NH₄¹⁰⁺ as a trigonal bipyramid: a lower bound from the local energy of a combination of Slater functions

An electron moves around these fixed nuclei, with positions (x, y, z) in bohr:
  1: charge 7 at (0.001, 0, 0)
  2: charge 1 at (−0.155, 0.09, 0)
  3: charge 1 at (−0.155, −0.09, 0)
  4: charge 1 at (−0.103, 0, 0.148)
  5: charge 1 at (−0.103, 0, −0.148)
E is the ground-state energy. In atomic units, without the constant repulsion between the nuclei, H = −∇²/2 + V, where V is the sum over the nuclei of −(charge)/(distance from the nucleus). Write Δ for ∇².
A variational calculation with many Gaussians gives E ≈ −44.012 (computed). The task is to prove a lower bound without a basis set.

Terms that are alike share a coefficient, and are written as sums:
  Σ is over all the nuclei
  Σ_A is over nucleus 1
  Σ_B is over nuclei 2 and 3
  Σ_C is over nuclei 4 and 5
  Σ_K is over the pairs (1, 2) and (1, 3), 0.18 apart
  Σ_L is over the pairs (1, 4) and (1, 5), 0.18 apart
  Σ_N is over the pairs (2, 4), (2, 5), (3, 4) and (3, 5), 0.18 apart
  Σ_U is over the triples (1, 2, 4), (1, 2, 5), (1, 3, 4) and (1, 3, 5)
Inside a sum, a, b and d are the electron's distances from the first, second and third nucleus. So |∇a| = 1 and Δa = 2/a, and c = ∇a·∇b is the cosine of the angle between the directions to the two nuclei. Also r² = x² + y² + z².

For a positive function P, which may have cusps but no kink across a surface, the local energy of φ = P is
  W = Hφ/φ = V − ΔP/(2P).
For any state ψ, integration by parts gives ⟨ψ|H − W|ψ⟩ = ∫|∇ψ − ψ∇φ/φ|²/2 ≥ 0, so E ≥ inf W (Barta's inequality). If P is a linear combination of fixed functions, W ≥ a given bound is one linear constraint on the coefficients for each point, so the best bound comes from linear programs, and needs no integrals. Only a few constraints are active. Adding a multiple of f to P changes W at the rate ((V − W)f − Δf/2)/P. The sum of these rates, weighted by the active constraints' Lagrange multipliers, is the rate at which the best bound starts to change, so it gives the coefficient's sign. The exception is an f that outgrows P far away, as a negative coefficient would then make P negative. Limits are for ε → 0⁺. Where W diverges, the constraint is that its leading coefficient is not negative, and the rates are those of that coefficient. The rates use the printed coefficients. Multipliers and optimized values are only computed. The multipliers add up to 1, apart from those where W diverges, and negligible ones are left out. “Proved” means that P > 0 and W ≥ the bound were verified for all configurations by interval arithmetic on boxes, with 1/r as a coordinate far away, and with each pole bounded through its coefficient. Proved bounds are rounded down, and the gaps and their percentages come from the bounds and E as printed.

Far away, W tends to −k²/2 if P falls off as exp(−kr), so the bound can only approach E if k ≤ √(−2E) ≈ 9.38. Start with equal orbitals on all the nuclei, P = Σ(exp(−9a)). At a nucleus, W has a pole with coefficient 9/P minus the charge. For one nucleus of each kind:
  nucleus 1: P ≈ 1.788, coefficient −1.966
  nucleus 2: P ≈ 1.788, coefficient 4.034
  nucleus 4: P ≈ 1.659, coefficient 4.425
A negative pole leaves W unbounded below, so this gives no bound.

Each new term comes from a scan of simple ones, with exponents and constants sized from the variational calculation. Every candidate in turn is added, with all the coefficients roughly optimized, and is set aside if that fails or makes them very large. One of the rest is picked by how close its bound comes to the computed E, with a penalty for a long formula. The other candidates shown are sampled afterwards, favouring those that gain, but leaving out any that beat it or nearly tie. Pairs of the candidates shown are tried too, though some may be skipped. A pair is kept only if it looks clearly better than those tried that include the term picked and have no tiny coefficient. The search also tries dropping a term that it added earlier. These tries are reported only when they are adopted.

Round 1. About 140 candidates are tried for a term βf, including these:
  f = Σ_K(exp(−7.2a − 1.8b)), Δf = Σ_K((−14.4/a − 3.6/b + 3.24(17 + 8c)) exp(−7.2a − 1.8b)).
  f = Σ_L(exp(−1.8a − 7.2b)), Δf = Σ_L((−3.6/a − 14.4/b + 3.24(17 + 8c)) exp(−1.8a − 7.2b)).
  f = Σ_N(a² exp(−9b)), Δf = Σ_N((6 − 18a²/b + 81a² − 36ac) exp(−9b)). It outgrows P far away, so β ≥ 0.
  f = Σ_K(exp(−7.5a − 7.5b)), Δf = Σ_K((−15/a − 15/b + 112.5(1 + c)) exp(−7.5a − 7.5b)).
  f = Σ_N(exp(−9b)/(0.2 + a)), Δf = Σ_N((−18/(b(0.2 + a)) + 81/(0.2 + a) − 2/(a(0.2 + a)²) + 18c/(0.2 + a)² + 2/(0.2 + a)³) exp(−9b)).
  f = Σ_K((a + b)² exp(−4.5a − 4.5b)), Δf = Σ_K((4(a + b)/a − 9(a + b)²/a + 4(a + b)/b − 9(a + b)²/b + 4(1 + c) − 36(1 + c)(a + b) + 40.5(1 + c)(a + b)²) exp(−4.5a − 4.5b)). It outgrows P far away, so β ≥ 0.
With all the coefficients optimized again:
  f | best β | bound
  Σ_K(exp(−7.2a − 1.8b)) | 13 | −49
  Σ_L(exp(−1.8a − 7.2b)) | −1.3 | −99
  Σ_N(a² exp(−9b)) | no bound
  Σ_K(exp(−7.5a − 7.5b)) | 14 | −83
  Σ_N(exp(−9b)/(0.2 + a)) | no bound
  Σ_K((a + b)² exp(−4.5a − 4.5b)) | no bound
Keep Σ_K(exp(−7.2a − 1.8b)), so that P = Σ(exp(−9a)) + β Σ_K(exp(−7.2a − 1.8b)).
With β = 13.4, E ≥ −49.4 is proved, which leaves a gap of 5.4 to the computed E.
At the optimum, the active constraints are:
  (1) (0.03, 0, 0), 0.029 from nucleus 1: multiplier 0.56
  (2) (−0.076, 0, 0.117), 0.041 from nucleus 4: multiplier 0.44

Round 2. About 140 candidates are tried for a term γf, including these:
  f = Σ_L(exp(−7.2a − 1.8b)), Δf = Σ_L((−14.4/a − 3.6/b + 3.24(17 + 8c)) exp(−7.2a − 1.8b)).
  f = Σ_N((b − a) exp(−9b)), Δf = Σ_N((−2/a + 2/b − 36 + 18a/b − 81a + 81b + 18c) exp(−9b)).
  f = Σ_B(exp(−9a)/(0.5 + a)), Δf = Σ_B((−18/(a(0.5 + a)) + 81/(0.5 + a) − 2/(a(0.5 + a)²) + 18/(0.5 + a)² + 2/(0.5 + a)³) exp(−9a)).
  f = Σ_C(exp(−15a)), Δf = Σ_C((225 − 30/a) exp(−15a)).
With all the coefficients optimized again:
  f | rates at (1), (2) | weighted sum | best γ | bound
  Σ_L(exp(−7.2a − 1.8b)) | 0.64, 1.0 | 0.80 | 7.8 | −46.9
  Σ_N((b − a) exp(−9b)) | 0.20, −3.9 | −1.6 | −1.8 | −48.3
  Σ_B(exp(−9a)/(0.5 + a)) | −5.9, −2.6 | −4.4 | −0.38 | −47.9
  Σ_C(exp(−15a)) | −1.5, 13 | 4.9 | 3.6 | −47.7
Keep Σ_L(exp(−7.2a − 1.8b)), so that P = Σ(exp(−9a)) + β Σ_K(exp(−7.2a − 1.8b)) + γ Σ_L(exp(−7.2a − 1.8b)).
With γ = 8 and β = 10, E ≥ −47 is proved, which leaves a gap of 3.0.
At the optimum, the active constraints are:
  (1) (0.06, 0, 0), 0.059 from nucleus 1: multiplier 0.51
  (2) (−0.21, 0, 0.08), 0.13 from nuclei 2, 3 and 4: multiplier 0.49

Round 3. About 140 candidates are tried for a term δf, including these:
  f = Σ_K((a² − b²) exp(−15a)), Δf = Σ_K((−90a + 30b²/a + 225a² − 225b² + 60bc) exp(−15a)).
  f = Σ_N(exp(−9b)/(0.5 + a)), Δf = Σ_N((−18/(b(0.5 + a)) + 81/(0.5 + a) − 2/(a(0.5 + a)²) + 18c/(0.5 + a)² + 2/(0.5 + a)³) exp(−9b)).
  f = Σ_N((b² − a²) exp(−15b)), Δf = Σ_N((30a²/b − 90b − 225a² + 60ac + 225b²) exp(−15b)).
  f = y² exp(−9√(0.03 + r²))/(0.03 + r²), Δf = (2/(0.03 + r²) − 63y²/((0.03 + r²)√(0.03 + r²)) − 14y²/(0.03 + r²)² + 81r²y²/(0.03 + r²)² + 45r²y²/((0.03 + r²)²√(0.03 + r²)) + 8r²y²/(0.03 + r²)³) exp(−9√(0.03 + r²)).
  f = Σ_A(a exp(−30a)), Δf = Σ_A((2/a − 120 + 900a) exp(−30a)).
  f = Σ_L(exp(−15a − 15b)), Δf = Σ_L((−30/a − 30/b + 450 + 450c) exp(−15a − 15b)).
With all the coefficients optimized again:
  f | rates at (1), (2) | weighted sum | best δ | bound
  Σ_K((a² − b²) exp(−15a)) | −0.36, 0.026 | −0.17 | −6.1 | −45.84
  Σ_N(exp(−9b)/(0.5 + a)) | −4.2, 3.5 | −0.43 | no gain (meaning under about 1% of what is left to gain)
  Σ_N((b² − a²) exp(−15b)) | 0.023, 0.18 | 0.10 | 3.2 | −46.67
  y² exp(−9√(0.03 + r²))/(0.03 + r²) | −0.34, −0.15 | −0.25 | −2.0 | −46.41
  Σ_A(a exp(−30a)) | 0.11, −0.0085 | 0.052 | 2.0 | −46.78
  Σ_L(exp(−15a − 15b)) | −0.29, −0.18 | −0.24 | −1.7 | −46.50
Keep Σ_K((a² − b²) exp(−15a)), so that P = Σ(exp(−9a)) + β Σ_K(exp(−7.2a − 1.8b)) + γ Σ_L(exp(−7.2a − 1.8b)) + δ Σ_K((a² − b²) exp(−15a)).
With δ = −6, γ = 4.2 and β = 6, E ≥ −45.87 is proved, which leaves a gap of 1.9.
At the optimum, the active constraints are:
  (1) (0.07, 0.06, 0.1), 0.14 from nucleus 1: multiplier 0.59
  (2) (−0.17, 0, 0.06), 0.11 from nuclei 2, 3 and 4: multiplier 0.41

Round 4. So far k = 9. Try other values in P = Σ(exp(−ka)) + β Σ_K(exp(−0.8ka − 0.2kb)) + γ Σ_L(exp(−0.8ka − 0.2kb)) + δ Σ_K((a² − b²) exp(−15a)), optimizing the coefficients for each:
  k = 6.7: −89.29
  k = 7.5: −69.76
  k = 8.1: −54.23
  k = 8.8: −45.81
  k = 9: −45.84
  k = 9.3: −46.74
Keep k = 8.8, so that P = Σ(exp(−8.8a)) + β Σ_K(exp(−7.04a − 1.76b)) + γ Σ_L(exp(−7.04a − 1.76b)) + δ Σ_K((a² − b²) exp(−15a)).
With δ = −7, γ = 4 and β = 8, E ≥ −45.84 is proved, which leaves a gap of 1.8.
At the optimum, the active constraints are:
  (1) (−0.15, 0, 0.07), 0.091 from nucleus 4: multiplier 0.63
  (2) (0.04, 0, 0.08), 0.089 from nucleus 1: multiplier 0.37

Round 5. About 140 candidates are tried for a term ηf, including these:
  f = Σ_K(exp(−8.8a)/(0.5 + b)), Δf = Σ_K((−17.6/(a(0.5 + b)) + 77.44/(0.5 + b) − 2/(b(0.5 + b)²) + 17.6c/(0.5 + b)² + 2/(0.5 + b)³) exp(−8.8a)).
  f = Σ_A(a exp(−15a)), Δf = Σ_A((2/a − 60 + 225a) exp(−15a)).
  f = Σ_N(exp(−4.4a − 4.4b)), Δf = Σ_N((−8.8/a − 8.8/b + 38.72(1 + c)) exp(−4.4a − 4.4b)).
  f = Σ_C(a exp(−8.8a)), Δf = Σ_C((2/a − 35.2 + 77.44a) exp(−8.8a)). It outgrows P far away, so η ≥ 0.
  f = Σ_U(exp(−3a − 3b − 3d)).
  f = Σ_N(ab exp(−4.4a − 4.4b)), Δf = Σ_N((2a/b + 2b/a − 8.8a(2 + c) − 8.8b(2 + c) + 2c + 38.72ab(1 + c)) exp(−4.4a − 4.4b)). It outgrows P far away, so η ≥ 0.
With all the coefficients optimized again:
  f | rates at (1), (2) | weighted sum | best η | bound
  Σ_K(exp(−8.8a)/(0.5 + b)) | −0.66, 0.56 | −0.21 | −0.15 | −45.79
  Σ_A(a exp(−15a)) | 0.0044, 0.11 | 0.043 | 0.42 | −45.79
  Σ_N(exp(−4.4a − 4.4b)) | 5.2, −2.4 | 2.4 | 6.8 | −44.92
  Σ_C(a exp(−8.8a)) | −0.013, −0.17 | −0.071 | no gain
  Σ_U(exp(−3a − 3b − 3d)) | 3.3, −1.5 | 1.5 | 6.6 | −44.97
  Σ_N(ab exp(−4.4a − 4.4b)) | −0.11, −0.093 | −0.10 | no gain
Keep Σ_N(exp(−4.4a − 4.4b)), so that P = Σ(exp(−8.8a)) + β Σ_K(exp(−7.04a − 1.76b)) + γ Σ_L(exp(−7.04a − 1.76b)) + δ Σ_K((a² − b²) exp(−15a)) + η Σ_N(exp(−4.4a − 4.4b)).
With η = 7, δ = −90, γ = 52 and β = 60, E ≥ −44.95 is proved, which leaves a gap of 0.94.
At the optimum, the active constraint is:
  (1) (0.03, 0.11, 0), 0.11 from nucleus 1: multiplier 1

Round 6. About 130 candidates are tried for a term ζf, including these:
  f = Σ_L(exp(−4.4a − 4.4b)/(a + b)), Δf = Σ_L((−8.8/(a(a + b)) − 8.8/(b(a + b)) + 38.72(1 + c)/(a + b) − 2/(a(a + b)²) − 2/(b(a + b)²) + 17.6(1 + c)/(a + b)² + 4(1 + c)/(a + b)³) exp(−4.4a − 4.4b)).
  f = Σ_K(exp(−4.4a − 4.4b)), Δf = Σ_K((−8.8/a − 8.8/b + 38.72(1 + c)) exp(−4.4a − 4.4b)).
  f = Σ_N(a² exp(−8.8b)), Δf = Σ_N((6 − 17.6a²/b + 77.44a² − 35.2ac) exp(−8.8b)). It outgrows P far away, so ζ ≥ 0.
  f = Σ_K(exp(−15a − 15b)), Δf = Σ_K((−30/a − 30/b + 450 + 450c) exp(−15a − 15b)).
  f = Σ_L(exp(−8.8a)/(0.2 + b)), Δf = Σ_L((−17.6/(a(0.2 + b)) + 77.44/(0.2 + b) − 2/(b(0.2 + b)²) + 17.6c/(0.2 + b)² + 2/(0.2 + b)³) exp(−8.8a)).
One more from the sample is left out, because its weighted sum of rates is unreliable.
With all the coefficients optimized again:
  f | rate at (1) | best ζ | bound
  Σ_L(exp(−4.4a − 4.4b)/(a + b)) | −0.69 | −0.33 | −44.79
  Σ_K(exp(−4.4a − 4.4b)) | −0.034 | no gain
  Σ_N(a² exp(−8.8b)) | −0.015 | no gain
  Σ_K(exp(−15a − 15b)) | −0.031 | −4.1 | −44.71
  Σ_L(exp(−8.8a)/(0.2 + b)) | −0.086 | −1.1 | −44.80
Keep Σ_K(exp(−15a − 15b)), so that P = Σ(exp(−8.8a)) + β Σ_K(exp(−7.04a − 1.76b)) + γ Σ_L(exp(−7.04a − 1.76b)) + δ Σ_K((a² − b²) exp(−15a)) + η Σ_N(exp(−4.4a − 4.4b)) + ζ Σ_K(exp(−15a − 15b)).
With ζ = −4, η = 3, δ = −46, γ = 25.9 and β = 32, E ≥ −44.73 is proved, which leaves a gap of 0.72.

So far, P = Σ(exp(−8.8a)) + 32 Σ_K(exp(−7.04a − 1.76b)) + 25.9 Σ_L(exp(−7.04a − 1.76b)) − 46 Σ_K((a² − b²) exp(−15a)) + 3 Σ_N(exp(−4.4a − 4.4b)) − 4 Σ_K(exp(−15a − 15b))
gives E ≥ −44.73. The gap is 1.6% of the binding energy, −E.

The search went further. Those steps are left out, as each gained little or was not proved, but they did lead to a better bound. The best one proved is E ≥ −44.66, which leaves a gap of 0.65, and comes from
  P = Σ(exp(−8.8a)) + 35.4 Σ_K(exp(−7.04a − 1.76b)) + 29.8 Σ_L(exp(−7.04a − 1.76b)) − 56 Σ_K((a² − b²) exp(−15a)) + 3.6 Σ_N(exp(−4.4a − 4.4b)) − 4 Σ_K(exp(−15a − 15b)) − 2 Σ_L(exp(−15a − 15b)).